A particle in a polyiamond of 46 triangles

·· ·· ·· ·· ·· ·· ▲A ·· ·· ·· ··
·· ·· ·· ·· ·· ▲B ▼C ▲D ·· ▲E ▼F
·· ▼G ▲H ▼I ▲J ▼K ▲L ▼M ▲N ▼O ··
▼P ▲Q ▼R ▲S ▼T ▲U ▼V ▲W ▼X ▲Y ··
▲Z ▼a ·· ▼b ▲c ▼d ▲e ▼f ▲g ▼h ▲i
▼j ·· ·· ·· ▼k ▲l ▼m ▲n ▼o ▲p ··
·· ·· ·· ·· ▲q ▼r ▲s ▼t ·· ·· ··

These equilateral triangles of side 1 are joined along their common edges. Bound the lowest eigenvalue λ₁ of the continuum −∇² with hard walls. Which corners limit the accuracy?

Bounds are rounded outwards (lower ones down, upper ones up), and the tabulated levels μ are rounded down. Gaps come from the printed bounds.

The area is 23√3/2, so Faber–Krahn gives λ₁ ≥ 0.9121. Along the three lattice directions, chord lengths ℓ are at most (6, 5, 5) in N, W and X; (6, 5, 4) in e and f; (5, 5, 4) in H, I, J, K, L, M, R, S, T, U, V and Y. Each chord costs at least π²/ℓ², |∇ψ|² is 2/3 of the three squared derivatives' sum, and no triangle, listed or not, has a smaller Σ1/ℓ² than the first, so λ₁ ≥ (2π²/3)(1/36 + 1/25 + 1/25) ≥ 0.7091.

Crouzeix–Raviart functions are linear on each triangle and match only at edge midpoints. Their lowest level μ obeys μu = 16u − 4s, where s sums u over the other edges of an edge's two triangles. By Collatz–Wielandt, the largest s/u for any positive u on the 55 inner edges bounds μ from below:

edge | u | s | s/u ≤
AC | 10 | 17 + 17 = 34 | 3.400
BC | 17 | 10 + 35 + 17 = 62 | 3.648
BK | 35 | 17 + 52 + 61 = 130 | 3.715
CD | 17 | 10 + 17 + 34 = 61 | 3.589
DM | 34 | 17 + 60 + 47 = 124 | 3.648
EF | 3 | 9 | 3.000
EO | 9 | 3 + 29 = 32 | 3.556
GH | 13 | 21 + 26 = 47 | 3.616
HI | 21 | 13 + 26 + 36 = 75 | 3.572
HR | 26 | 13 + 21 + 23 + 39 = 96 | 3.693
IJ | 36 | 21 + 52 + 61 = 134 | 3.723
JK | 52 | 35 + 36 + 61 + 61 = 193 | 3.712
JT | 61 | 36 + 52 + 58 + 79 = 225 | 3.689
KL | 61 | 35 + 52 + 60 + 80 = 227 | 3.722
LM | 60 | 34 + 61 + 80 + 47 = 222 | 3.700
LV | 80 | 61 + 60 + 89 + 87 = 297 | 3.713
MN | 47 | 34 + 60 + 29 + 51 = 174 | 3.703
NO | 29 | 9 + 47 + 51 = 107 | 3.690
NX | 51 | 47 + 29 + 71 + 41 = 188 | 3.687
PQ | 9 | 23 + 10 = 33 | 3.667
QR | 23 | 26 + 9 + 10 + 39 = 84 | 3.653
Qa | 10 | 9 + 23 + 3 = 35 | 3.500
RS | 39 | 26 + 23 + 58 + 36 = 143 | 3.667
ST | 58 | 61 + 39 + 36 + 79 = 215 | 3.707
Sb | 36 | 39 + 58 + 37 = 134 | 3.723
TU | 79 | 61 + 58 + 89 + 85 = 293 | 3.709
UV | 89 | 80 + 79 + 85 + 87 = 331 | 3.720
Ud | 85 | 79 + 89 + 65 + 82 = 315 | 3.706
VW | 87 | 80 + 89 + 71 + 84 = 324 | 3.725
WX | 71 | 51 + 87 + 84 + 41 = 263 | 3.705
Wf | 84 | 87 + 71 + 83 + 71 = 312 | 3.715
XY | 41 | 51 + 71 + 29 = 151 | 3.683
Yh | 29 | 41 + 46 + 21 = 108 | 3.725
Za | 3 | 10 + 1 = 11 | 3.667
Zj | 1 | 3 | 3.000
bc | 37 | 36 + 65 + 36 = 137 | 3.703
cd | 65 | 85 + 37 + 36 + 82 = 240 | 3.693
ck | 36 | 37 + 65 + 31 = 133 | 3.695
de | 82 | 85 + 65 + 83 + 72 = 305 | 3.720
ef | 83 | 84 + 82 + 72 + 71 = 309 | 3.723
em | 72 | 82 + 83 + 50 + 52 = 267 | 3.709
fg | 71 | 84 + 83 + 46 + 50 = 263 | 3.705
gh | 46 | 29 + 71 + 50 + 21 = 171 | 3.718
go | 50 | 71 + 46 + 42 + 25 = 184 | 3.680
hi | 21 | 29 + 46 = 75 | 3.572
kl | 31 | 36 + 50 + 29 = 115 | 3.710
lm | 50 | 72 + 31 + 29 + 52 = 184 | 3.680
lr | 29 | 31 + 50 + 12 + 15 = 108 | 3.725
mn | 52 | 72 + 50 + 42 + 29 = 193 | 3.712
no | 42 | 50 + 52 + 29 + 25 = 156 | 3.715
nt | 29 | 52 + 42 + 12 = 106 | 3.656
op | 25 | 50 + 42 = 92 | 3.680
qr | 12 | 29 + 15 = 44 | 3.667
rs | 15 | 29 + 12 + 12 = 53 | 3.534
st | 12 | 29 + 15 = 44 | 3.667

So μ ≥ 16 − 4×108/29 = 32/29, from VW, Yh and lr. Liu's bound 1/λ₁ ≤ 1/μ + (0.1893h)² allows for what such functions miss on triangles of side h. With h = 1 it gives λ₁ ≥ 1.061. From above, take a continuous piecewise linear ψ with these values on the lattice with h = 1/2, where dots lie on the wall:

                             ·
                           ·   ·
                         ·   1   ·       ·   ·   ·
                       ·   3   3   ·   ·   0   ·
     ·   ·   ·   ·   ·   6   8   5   ·   1   ·
       ·   1   3   6   9  12  12   8   3   ·
 ·   ·   ·   4   8  12  16  17  14   8   ·
   ·   0   2   6  12  17  19  19  14   7   ·
     ·   0   ·   7  14  19  20  18  12   5   ·
   ·   0   ·   ·   8  14  18  18  14   8   2   ·
 ·   0   ·       ·   8  13  15  13   8   ·   ·   ·
   ·   ·           ·   7  10  10   7   3   ·
     ·               ·   5   7   5   ·   ·   ·
                   ·   1   3   3   ·
                 ·   ·   ·   ·   ·

With Σψ² = 6889 and Σψψ′ = 18903 over neighbouring pairs, λ₁ ≤ 32(20667 − 18903)/(20667 + 18903) ≤ 1.427. On finer meshes, the same two methods give:

h | edges | μ | lower | upper | gap/upper | time
1/2 | 248 | 1.277 | 1.262 | 1.414 | 11% | 20 ms
1/4 | 1048 | 1.313 | 1.309 | 1.363 | 4.0% | 40 ms
1/8 | 4304 | 1.326 | 1.325 | 1.346 | 1.6% | 0.1 s
1/16 | 17440 | 1.3319 | 1.3316 | 1.3391 | 0.56% | 1.6 s (also bounding λ₂ to λ₅)

The finest mesh also proves λ₂ ≥ ρ = 2.9. For a normalized trial state u of energy Λ < ρ and a field σ with div σ = −Λu, let η² = ∫|σ − ∇u|². Lehmann–Goerisch gives 1/λ₁ ≤ 1/Λ + ρη²/(Λ²(ρ − Λ)).

degree | triangles | η² | lower | upper Λ | gap/upper | time
2 | 184 | 0.0134 | 1.320 | 1.345 | 1.9% | 20 ms
4 | 184 | 0.0033 | 1.3313 | 1.3374 | 0.46% | 40 ms
2 | 356, graded | 0.00185 | 1.3335 | 1.3370 | 0.26% | 30 ms
4 | 528, graded | 1.6×10⁻⁵ | 1.335328 | 1.335358 | 0.0022% | 0.1 s

At a corner of angle θ, ψ grows as r to the power 180°/θ. With degree 4 and no grading, the small triangles that touch singular corners hold these shares of η²:

corner shared by | angle | exponent | share
ghiop | 300° | 3/5 | 35.5%
DEMNO | 300° | 3/5 | 21.7%
QRSab | 300° | 3/5 | 15.8%
BIJK | 240° | 3/4 | 7.9%
NOXY | 240° | 3/4 | 6.5%
GHPQR | 300° | 3/5 | 5.2%
nopt | 240° | 3/4 | 4.2%
klqr | 240° | 3/4 | 2.8%
the other four together | – | – | 0.1%

The rest of the mesh holds 0.3%.